Choosing N-representability conditions beyond P, Q and G: 10 electrons in 8 orbitals of NiN⁺ at 1.52 Å

NiN⁺, with its nuclei 1.52 Å apart along z. We keep 10 electrons in 8 localized ROHF/def2-TZVP orbitals of the triplet, and freeze the other 24. Filled in the mean field: 1 = dyz(Ni), 2 = dxy(Ni), 3 = σ(Ni–N), 4 = πx(Ni–N). Half filled: 5 = d(Ni), 6 = πx*(Ni–N). Empty: 7 = σ*(Ni–N), 8 = py(N).

H = Σ h_pq E_pq + ½ Σ (pq|rs)(E_pq E_rs − δ_qr E_ps), where E_pq = a_p†a_q + b_p†b_q, and a and b annihilate up and down electrons. Our bounds are for this finite model, defined by these rounded integrals, with h_pq = h_qp, (pq|rs) = (qp|rs) = (rs|pq) and all others zero. Repulsion integrals under 6 were replaced by their mean field. All energies are in millihartree.
h11 = −7319, h22 = −7250, h33 = −5873, h44 = −4844, h55 = −6944, h66 = −6944, h77 = −3638, h88 = −4511, h18 = 458, h35 = −832, h37 = 94, h46 = −1036, h57 = −530
(11|11) = 967, (11|22) = 913, (11|33) = 519, (11|44) = 418, (11|55) = 877, (11|66) = 858, (11|77) = 379, (11|88) = 367, (22|22) = 1013, (22|33) = 486, (22|44) = 404, (22|55) = 867, (22|66) = 877, (22|77) = 378, (22|88) = 340, (33|33) = 735, (33|44) = 578, (33|55) = 506, (33|66) = 513, (33|77) = 348, (33|88) = 596, (44|44) = 574, (44|55) = 412, (44|66) = 444, (44|77) = 306, (44|88) = 570, (55|55) = 868, (55|66) = 816, (55|77) = 371, (55|88) = 364, (66|66) = 895, (66|77) = 372, (66|88) = 381, (77|77) = 291, (77|88) = 300, (88|88) = 716
(12|12) = 38, (13|13) = 14, (14|14) = 6, (15|15) = 20, (16|16) = 34, (17|17) = 6, (18|18) = 36, (24|24) = 6, (25|25) = 33, (26|26) = 35, (27|27) = 6, (34|34) = 62, (35|35) = 62, (36|36) = 11, (37|37) = 57, (38|38) = 46, (45|45) = 7, (46|46) = 103, (47|47) = 9, (48|48) = 28, (56|56) = 34, (57|57) = 22, (67|67) = 7, (68|68) = 6, (78|78) = 9
(11|18) = −119, (11|35) = 154, (11|37) = 32, (11|46) = 187, (11|57) = 80, (22|18) = −115, (22|35) = 154, (22|37) = 42, (22|46) = 199, (22|57) = 71, (33|18) = 21, (33|35) = −21, (33|37) = −117, (33|46) = −12, (33|57) = 56, (44|18) = 27, (44|35) = −27, (44|37) = −88, (44|46) = −52, (44|57) = 40, (55|18) = −102, (55|35) = 151, (55|37) = 29, (55|46) = 170, (55|57) = 77, (66|18) = −97, (66|35) = 136, (66|37) = 22, (66|46) = 187, (66|57) = 76, (77|18) = −15, (77|35) = 19, (77|37) = −7, (77|46) = 30, (77|57) = 16, (88|18) = 59, (88|35) = −54, (88|37) = −117, (88|46) = −82, (88|57) = 41
(12|28) = −7, (12|34) = 8, (12|36) = 8, (12|56) = 16, (13|38) = 17, (13|58) = −6, (14|16) = 12, (14|25) = −6, (15|38) = −6, (16|25) = −14, (16|68) = −7, (18|35) = −42, (18|37) = −28, (18|46) = −51, (18|57) = −10, (23|25) = 7, (24|26) = 12, (34|36) = −7, (34|45) = −11, (34|47) = −9, (34|56) = 11, (34|67) = 6, (35|37) = 38, (35|46) = 66, (35|57) = 17, (36|45) = 7, (36|56) = 11, (37|46) = 46, (37|57) = −9, (38|58) = −11, (38|78) = −16, (45|56) = 10, (46|57) = 14, (48|68) = −11

How cheaply can we bound the energy E of the lowest triplet to within 3? The variational 2-RDM (two-electron reduced density matrix) lower bound, or bootstrap, is a semidefinite program. Its unknowns are the one- and two-body moments (expectation values), and it minimizes ⟨H⟩ under conditions that the true state meets. The moments that it finds, the minimizer, need not be those of any state. They can be taken real, and averaged over spin rotations and the changes of orbitals' signs that leave H unchanged. For an open shell, averaging over rotations makes the program smaller but the bound weaker. We start with the sum rules ⟨N⟩ = 10, ⟨E_pq N⟩ = 10⟨E_pq⟩ and ⟨S²⟩ = 2, and with ⟨O†O⟩ ≥ 0 for every O that removes two electrons (the P condition), adds two (Q) or moves one (G). At each step we try further conditions, going on to larger ones, up to a limit, if none gains much. We shortlist them by their results, and from that list keep the cheapest that meets the target, or else the cheapest that gains at least three quarters as much as the best.

For orbital 1, say, n1 = E11, m1 = 2 − n1, q1 = n1 − 1, S1 is its spin, and z1 and s1 project on zero and single occupation. A configuration lists the number of electrons in each orbital. The upper bound comes from a truncated configuration-interaction (CI) trial state, here multireference CISD (up to two electrons moved from 22211101, 22221001 or 12201202), at −37068.76. Its main configurations, with their weights rounded down, are 22211101 58.6%, 22221001 32.9%, 12201202 1.7%, 22122001 1.1%, 12211102 0.98%, 11212201 0.73%. We build several such states with the help of full CI, which is affordable here, and pick one with a small error. Full CI also guides the search, by showing how much is left to gain. Numbers are computed in floating point unless they are called proved. Proved bounds are rounded outwards. Unproved energies and gains can be off by 1 in their last digit, as we round them so that they add up. Working uses the printed numbers, an expectation value given without working uses the unrounded moments, and a 0 may be a small number rounded.

Step 1. P, Q and G give −37112.44, which leaves a gap of 43.68. We show a few of the moments, rounded, in units of 10⁻³. We mostly pick ones that differ a lot from the trial state's, or that a test below depends on.
moment | meaning | trial state | minimizer
q5 | excess electrons in d(Ni) | 26 | 349
s5 | d(Ni) singly occupied | 957 | 633
s6 | πx*(Ni–N) singly occupied | 618 | 667
m4q6 | holes in πx(Ni–N) times excess electrons in πx*(Ni–N) | 56 | 220
S1·S8 | spin correlation of dyz(Ni) and py(N) | −3 | −196
S4·S5 | spin correlation of πx(Ni–N) and d(Ni) | −79 | 11
E81 | an electron from dyz(Ni) to py(N) | 93 | 360
Against the trial state, the minimizer changes the terms of H that move no electrons by −22.2. Among the others, it saves most on moving an electron from dyz(Ni) to py(N) (−43.9), then two electrons from dyz(Ni) and πx(Ni–N) to πx*(Ni–N) and py(N) (−36.7).

To find the numbered tests, we scan thousands of simple inequalities at the minimizer, and pick a few that it breaks, favouring short ones with a large estimated gain. For contrast, we sometimes add one that it meets.

(1) While d(Ni) holds one electron, the other orbitals have spin ½ or 3/2, to make 1 in all. Then S5·S = ½(S² + S5² − (S − S5)²) is 1 or −½. So S5·S ≤ s5.
⟨S5·S⟩ = ⟨¾ s5 + S1·S5 + S2·S5 + S3·S5 + S4·S5 + S5·S6 + S5·S7 + S5·S8⟩ = ¾(633) + 26 + 1 + (−12) + 11 + 93 + (−5) + 109 ≈ 698
⟨s5 − S5·S⟩ = 633 − 698 = −65, which is impossible. The trial state gives 59. Mixing in 65/124 ≈ 52% of the trial state would repair it, so alone it can close at most that much of the gap.

(2) X = m4 − q6, or 3 less the electrons in πx(Ni–N) and πx*(Ni–N), takes integer values, so X² ≥ X.
⟨X⟩ = ⟨m4 − q6⟩ = 604 − (−111) = 715
⟨X²⟩ = ⟨1 + m4 + 2 z4 − s6 − 2 m4q6⟩ = 1000 + 604 + 2(17) − 667 − 2(220) = 531
⟨½X(X − 1)⟩ = ½(531) − ½(715) = −92, which is impossible. The trial state gives 1.1.

Erdahl's T1 condition is ⟨O†O + OO†⟩ ≥ 0 for any sum O of products of three annihilators. The three-body terms cancel. T2 is like T1, but for products of a creator followed by two annihilators. T2′ extends T2 by letting each of its two squares add its own single annihilators, on any of the same orbitals, to O. Braces limit O to some orbitals. Three sets in braces give the orbitals for each of O's three factors. Doublet or quartet limits O to that spin. We can ask that a few orbitals have a positive reduced density matrix, with only the electron numbers and spins that the other orbitals can complete. Its higher moments are new unknowns, shared with any other condition on those orbitals.
A condition's cost is its number of Lagrange multipliers: one for an equation or inequality, and r(r + 1)/2 for each spin block with r rows, which makes 6304 for P, Q and G. Its least eigenvalue is that of its matrix at the current minimizer, in the moments' units, with a row for each distinct product of operators. Its gain is the rise in the bound when we add it and solve again. A density matrix has a row for each allowed state. Higher moments are chosen to make the least eigenvalue as large as possible, even where kept conditions share them.
To search for good orbitals for a type of condition, we estimate the gains of many choices, solve with up to three of the most promising, and list the best. Other candidates may just take the orbitals of a numbered test. In all we solve with 9 conditions, and list 7.
condition | cost | least eigenvalue | gain
(1) alone | 1 | – | 0.84
(2) alone | 1 | – | 3.17
(1) for every choice of orbitals | 8 | – | 0.89
T2′ on {1,2} | 81 | 5.9 | 0.00
doublet T1 on {4,8}{1,4,6}{1,6,8} | 171 | −59 | 8.19
T1 on {4,8}{1,4,6}{1,6,8} | 181 | −59 | 8.19
density matrix of {1,4,6,8} | 879 | −1.1 | 15.12
We keep the density matrix of {1,4,6,8}, and the gap falls to 28.56.

Step 2.
moment | meaning | trial state | minimizer
q5 | excess electrons in d(Ni) | 26 | 258
s5 | d(Ni) singly occupied | 957 | 723
S2·S5 | spin correlation of dxy(Ni) and d(Ni) | 0 | 14
S2·S8 | spin correlation of dxy(Ni) and py(N) | 0 | 19
E81 | an electron from dyz(Ni) to py(N) | 93 | 226

(3) While dxy(Ni) holds one electron, the other orbitals have spin ½ or 3/2, to make 1 in all. Then S2·S = ½(S² + S2² − (S − S2)²) is 1 or −½. So S2·S ≤ s2.
⟨S2·S⟩ = ⟨¾ s2 + S1·S2 + S2·S3 + S2·S4 + S2·S5 + S2·S6 + S2·S7 + S2·S8⟩ = ¾(89) + 6 + 2 + 14 + 14 + 5 + 0 + 19 ≈ 127
⟨s2 − S2·S⟩ = 89 − 127 = −38, which is impossible. The trial state gives 1.6.

Three-positivity is ⟨O†O⟩ ≥ 0 for every O with terms of degree one and three, with the three-body moments as new unknowns.
We solve with 29 conditions, and list 12. From a long list like this one we also drop some at random, but never the best of all.
condition | cost | least eigenvalue | gain
(3) alone | 1 | – | 0.53
T1 on {4,8}{1,4,6}{1,6,8} | 181 | 1.8 | 0.00
doublet T1 on {4,6}{3,5,7}{3,7,8} | 406 | −23 | 1.15
T2′ on {3,5,7} | 606 | −8.0 | 0.71
density matrix of {3,4,5,6} | 879 | −0.78 | 3.73
T2′ on {3,5,7}†{3,4,5,6}{3,4,6,7} | 3625 | −19 | 2.02
T1 on {3,4,6,7}{5,6,7,8}{1,3,4,5,6,7} | 4656 | −27 | 2.56
T1 on {1,3,4,5,6,7,8} | 6958 | −27 | 2.98
T2 on {3,4,5,6}†{3,4,5,6}{4,5,6,7,8} | 9346 | −36 | 2.07
all of T1 | 15792 | −29 | 3.25
three-positivity on {3,4,5,6,7} | 21330 | −23 | 6.94
T2 on {1,3,4,5,6,7,8}†{3,4,5,6,8}{1,4,5,6,7,8} | 57456 | −44 | 5.90
The last addition has cut the gain of T1 on {4,8}{1,4,6}{1,6,8} from 8.19 to 0.00. We keep three-positivity on {3,4,5,6,7}, and the gap falls to 21.62.

Step 3.
moment | meaning | trial state | minimizer
q5 | excess electrons in d(Ni) | 26 | 368
s5 | d(Ni) singly occupied | 957 | 613
S2·S5 | spin correlation of dxy(Ni) and d(Ni) | 0 | 34
S2·S8 | spin correlation of dxy(Ni) and py(N) | 0 | 39
E81 | an electron from dyz(Ni) to py(N) | 93 | 284

(4) An orbital that is empty or doubly occupied acts as a spin ½ (Anderson's pseudospin), which adding a pair flips. W = ¼[(n7 − 1)(n8 − 1) + (E78² + E87²)] is a product of the pseudospins of σ*(Ni–N) and py(N). It is ¼ or −¾ if neither is singly occupied, and otherwise 0. So W ≤ ¼(1 − s8).
⟨¼(1 − s8) − W⟩ = ⟨¼ + ¼ q8 − ¼ s8 − ¼ n7q8 − ½ E78²⟩ = 250 + ¼(−150) − ¼(815) − ¼(2) − ½(−2) = 9.25, so it holds. The trial state gives 17.2.

(5) Let T = S2 + S7, the spin of dxy(Ni) and σ*(Ni–N), and R = S − T. They must couple to spin 1, so T·S = ½(S² + T² − R²) is 0 if T² = 0, and otherwise has these ranges: T² = ¾, −½ to 1; T² = 2, −1 to 2. So 4 T² − 3 T·S ≥ 0.
⟨T²⟩ = ⟨¾ s2 + ¾ s7 + 2 S2·S7⟩ = ¾(170) + ¾(35) + 2(1) ≈ 156
⟨T·R⟩ = ⟨S1·S2 + S2·S3 + S2·S4 + S2·S5 + S2·S6 + S2·S8 + S1·S7 + S3·S7 + S4·S7 + S5·S7 + S6·S7 + S7·S8⟩ = 5 + 4 + 27 + 34 + 11 + 39 + 4 + (−9) + 0 + (−4) + 0 + (−4) = 107
With T·S = T² + T·R, ⟨4 T² − 3 T·S⟩ = ⟨T² − 3 T·R⟩ = 156 − 3(107) = −165, which is impossible. The trial state gives 25.

We solve with 7 conditions, and list 6.
condition | cost | least eigenvalue | gain
(5) alone | 1 | – | 0.73
(5) for every choice of orbitals | 28 | – | 1.39
density matrix of {1,5,6,8} | 879 | −0.43 | 0.69
all of T1 | 15792 | −6.9 | 0.65
three-positivity on {1,2,5,6,8} | 21330 | −10 | 0.87
T2 on {1,3,4,5,6,7,8}†{3,4,5,6,8}{1,4,5,6,7,8} | 57456 | −15 | 1.16
We keep (5) for every choice of orbitals, and the gap falls to 20.23.

Step 4.
moment | meaning | trial state | minimizer
q5 | excess electrons in d(Ni) | 26 | 195
s5 | d(Ni) singly occupied | 957 | 786
S1·S8 | spin correlation of dyz(Ni) and py(N) | −3 | −88
E81 | an electron from dyz(Ni) to py(N) | 93 | 202
E81E64 | electrons from dyz(Ni) to py(N) and from πx(Ni–N) to πx*(Ni–N) | 233 | 324
Against the trial state, the minimizer changes the terms of H that move no electrons by −4.1. Among the others, it saves most on moving an electron from dyz(Ni) to py(N) (−19.6), then two electrons from dyz(Ni) and πx(Ni–N) to πx*(Ni–N) and py(N) (−9.3).

We solve with 6 conditions, and list 4.
condition | cost | least eigenvalue | gain
density matrix of {4,5,6,8} | 879 | −0.79 | 0.68
three-positivity on {4,5,6,8} | 5732 | −6.1 | 0.17
all of T1 | 15792 | −18 | 0.68
T2 on {1,3,4,5,6,7,8}†{3,4,5,6,8}{1,4,5,6,7,8} | 57456 | −22 | 0.92
We keep T2 on {1,3,4,5,6,7,8}†{3,4,5,6,8}{1,4,5,6,7,8}, and the gap falls to 19.31.

In one more step we solve with 4 conditions, but the one that we would keep narrows the gap by under 1%. We stop without it.

These four additions cost 79693, and fall short of the target. Leaving out each addition in turn would lose 6.93, 2.49, 1.15 and 0.92. For comparison, P, Q and G would leave 31.47 with all of T1 at a cost of 15792, or 21.81 with all of T2′ at a cost of 164856.

For the member of the multiplet with Sz = S, which S₊ annihilates, instead of the average over rotations, P, Q and G alone would cost 18200 and leave an energy gap of 15.34.

For the conditions that we kept, the Lagrange multipliers write H as a constant plus terms with nonnegative expectation values (a sum-of-squares certificate, too long to print). Rounding them and the trial state, checking in exact arithmetic and rounding the result outwards proves −37088.07 ≤ E ≤ −37068.75.
Evaluating the certificate in the trial state shows where the remaining gap is, rounded so as to add up: 0.06 in P, 2.50 in Q, 9.04 in G, 1.80 in the density matrix of {1,4,6,8}, 2.45 in three-positivity on {3,4,5,6,7}, 1.29 in (5) for every choice of orbitals and 2.17 in T2 on {1,3,4,5,6,7,8}†{3,4,5,6,8}{1,4,5,6,7,8}. Full CI gives −37069.54, so 0.78 of the gap is the trial state's own error.